Barta bounds for the odd (0,0) level of charges 1 and 1 in a plane at R = 5

An electron in ℝ² has H = −½Δ − 1/r_A − 1/r_B in atomic units, with A and B fixed 5 apart. With ξ = (r_A+r_B)/5 and η = (r_B−r_A)/5, the odd (0,0) state is y f(ξ)g(η), y being the coordinate across the axis, where f has no node and g has no node. We enclose its energy E without any integral.

Bounds are rounded outwards (lower ones down, upper ones up). Gaps come from the printed bounds.

The atomic ψ = y exp(−(2/3)r_A) has Hψ/ψ = −2/9 − 1/r_B, which has no floor. With both cusps, y exp(−(2/3)r_A − (2/3)r_B) has Hψ/ψ = −4/9 − (4/9)cos θ, where AB subtends θ at the electron, so −8/9 ≤ E ≤ 0.

For E = −(2/25)p², 2r_Ar_B(H−E) acts on fg as the sum of
X = −(ξ²−1)∂² − 3ξ∂ + p²(ξ²−1) − 10ξ and Y = −(1−η²)∂² + 3η∂ + p²(1−η²).
X's lowest eigenvalue α and Y's lowest β grow with p and cancel at this level, so α + β ≥ 0 at some p proves E ≥ −(2/25)p². By Barta's inequality they lie within the ranges of Xf/f and Yg/g for positive trial functions.

From below, take p = 2.38, t = (ξ−1)/(ξ+1) in [0,1), and f = (ξ+1)^(0.61) e^(−2.38ξ)h(t). Then Xf/f has the term (4.76×2.11 − 10)ξ ≥ 0.0436, and the rest is −3.8186 − 0.6771t − [t(1−t)²h″ + (1.5 − 10.3t − 0.72t²)h′]/h. Put h = exp(∫v dt) with v = 0.06. That makes the rest
−3.9086 − 0.0627t + 0.0504t² − 0.0036t³,
whose turning and end values are −3.9086 at t = 0, −3.9291 at 0.67 and −3.9245 at 1. Adding the ξ term's 0.0436, α ≥ −3.886.
Put g = exp(∫v dη) with v = 1.67η − 0.36η³. Then Yg/g = 5.6644 − 5.6644η² − (1−η²)(1.67 + 1.7089η² − 1.2024η⁴ + 0.1296η⁶) + 3η(1.67η − 0.36η³)
= 3.9944 − 0.6933η² + 1.8313η⁴ − 1.332η⁶ + 0.1296η⁸,
whose turning and end values are 3.9944 at η = 0, 3.9151 at ±0.51, 3.9838 at ±0.88 and 3.9300 at ±1. So β ≥ 3.915, α + β ≥ 0.029, and E ≥ −(2/25)(2.38)² ≥ −0.4532. Here and below, coefficients are shown rounded, but each step and value uses the exact ones.

From above, take p = 2.36, and f = (ξ+1)^(0.61) e^(−2.36ξ)h(t). Then Xf/f has the term (4.72×2.11 − 10)ξ ≤ −0.0408, and the rest is −3.7942 − 0.6771t − [t(1−t)²h″ + (1.5 − 10.22t − 0.72t²)h′]/h. Put h = exp(∫v dt) with v = 0.06. That makes the rest
−3.8842 − 0.0675t + 0.0504t² − 0.0036t³,
whose turning and end values are −3.8842 at t = 0, −3.9080 at 0.73 and −3.9049 at 1. Adding the ξ term's −0.0408, α ≤ −3.925.
Put g = exp(∫v dη) with v = 1.65η − 0.4η³. Then Yg/g = 5.5696 − 5.5696η² − (1−η²)(1.65 + 1.5225η² − 1.32η⁴ + 0.16η⁶) + 3η(1.65η − 0.4η³)
= 3.9196 − 0.4921η² + 1.6425η⁴ − 1.48η⁶ + 0.16η⁸,
whose turning and end values are 3.9196 at η = 0, 3.8753 at ±0.45, 3.9168 at ±0.78 and 3.7500 at ±1. So β ≤ 3.920, α + β ≤ −0.005, and E ≤ −(2/25)(2.36)² ≤ −0.4455.

At p = 2.38, α's floor −3.886 becomes −4.46 without the coefficient 0.06. At p = 2.38, β's floor 3.915 becomes −1.08 without the coefficient 1.67 and 3.71 without the coefficient −0.36. Without (ξ+1)^(0.61), Xf/f would fall like −2.86ξ and give no bound.

Tuning p and the polynomials in the two exponents, of the listed degrees in t and η, gives these bounds on E. It starts from a fit to the finite-difference results below. The slack is how far the floors lie under α and β at the true p.
degrees | lower | upper | gap/(−E) | slack under α, β | time
0, 0 | −0.890 | −0.375 | 115% | 0.6, 4 | 2 ms
0, 2 | −0.484 | −0.429 | 12% | 0.6, 0.2 | 30 ms
1, 4 | −0.4502 | −0.4467 | 0.78% | 0.0005, 0.03 | 50 ms
1, 6 | −0.44854 | −0.44785 | 0.15% | 0.0005, 0.003 | 40 ms
2, 8 | −0.448376 | −0.448328 | 0.011% | 2×10⁻⁵, 0.0005 | 60 ms
3, 12 | −0.44834922 | −0.44834854 | 0.00015% | <10⁻⁶, 7×10⁻⁶ | 70 ms

Finite differences, uncertified, give E ≈ −0.448349 and α = −β ≈ −3.915. At degree 4, the best Yg/g touches its floor at ±0.52 (weight 0.85) and ±1.00 (weight 0.15), the weights being the Lagrange multipliers of the search for the highest floor. As a distribution these have ⟨η²⟩ = 0.38, against the true 0.36.